Barta's bound for the XY model on an 18-site fragment of the kagome lattice

For 18 spins 1/2, H = Σ (−SᵢˣSⱼˣ − SᵢʸSⱼʸ) over 27 bonds: the path 5–6–…–9, the path 12–13–…–16, 1–2, 1–4, 2–4, 3–5, 3–6, 4–7, 4–8, 6–10, 7–10, 8–11, 9–11, 10–12, 10–13, 11–14, 11–15, 13–17, 14–17, 15–18, 16–18. Bound the lowest energy E with total Sᶻ = 0, and the step from E to the lowest energy with Sᶻ = 1.

Bounds are rounded outwards (lower ones down, upper ones up) unless marked “about”, and the stars' minima are rounded down. Errors and the step's range come from the printed bounds.

Every exchange element is −1/2, though the graph has odd loops, so E ≥ min Hψ/ψ for any ψ > 0 on the 48,620 configurations with 9 spins down. If a counts antiparallel bonds, ψ = 1 has Hψ/ψ = −0.5a. As a is at most 18 and averages 27×2×9×9/(18×17) = 243/17, −9 ≤ E ≤ −7.147.

Take ψ = tᵃ with t = 1.14. Exchanging an antiparallel bond's spins adds −½t^(the change in a) to the diagonal energy. The worst configuration at each a:
a | configurations | down spins of the worst | Hψ/ψ
18 | 6586 | {1,3,4,6,9,10,13,14,16} | −½(15 + 3t⁻²) ≥ −8.655
16 | 13,454 | {1,3,4,6,7,11,12,14,15} | −½(5t² + 10 + t⁻²) ≥ −8.634
14 | 14,904 | {1,2,3,6,9,10,11,14,15} | −½(t⁴ + 8t² + 5) ≥ −8.543
12 | 9038 | {1,2,3,5,6,11,12,14,15} | −½(2t⁴ + 8t² + 2) ≥ −7.888
10 | 3620 | {1,2,3,5,6,9,11,14,15} | −½(4t⁴ + 6t²) ≥ −7.277
8 | 882 | {1…5,12,13,14,17} | −½(5t⁴ + 3t²) ≥ −6.172
6 | 128 | {3,5…12} | −½(5t⁴ + t²) ≥ −4.873
4 | 8 | {3,5,6,7,10,12,13,14,17} | −½(4t⁴) ≥ −3.378
So E ≥ −8.655. Raising t worsens the row a = 16, and lowering it a = 18. Numerically, those values of a hold 37% and 49% of the true state's weight.

For comparison, a star of d bonds with Sᶻ = m has its lowest level at −Δ/4 − ½√((d+1)²/4 + (Δ² − 1)m²) if |m| ≤ (d − 1)/2, where Δ = 0 is the zz coupling. Its polarized states, at Δd/4, lie higher. H is half the sum of the stars of 2 and 4 bonds around every site, with the minima −½√(1.5² − 1×0.5²) and −½√(2.5² − 1×0.5²), so E ≥ ½(−9×0.708 − 9×1.225) = −8.6985.

The eigenvector certifies −7.95253 ≤ E ≤ −7.95252. Barta's and Rayleigh's bounds, each optimized, with parameters counted after symmetry and errors relative to that upper end:
  tᵃ (1 parameter, 0.1 s): −8.649 (8.8%) and −7.761 (2.4%)
  a factor per bond (24 parameters, 0.8 s): −8.361 (5.1%) and −7.892 (0.76%)
  + pairs at distance 2 (54 parameters, 3 s): −8.140 (2.4%) and −7.942 (0.13%)
  + all pairs (93 parameters, 7 s): −8.032 (1.0%) and −7.9514 (0.014%)
Rayleigh's best t is about 1.257, and at its unrounded value Barta's bound is about −10.1.

With 8 spins down, such functions give [−7.965, −7.8651]. So by them alone the step lies between −7.965 + 7.9514 = −0.0136 and −7.8651 + 8.032 = 0.1669, which doesn't even show its sign. That sector's eigenvector certifies [−7.86650, −7.86649], and the two eigenvectors narrow the difference to [0.08602, 0.08604].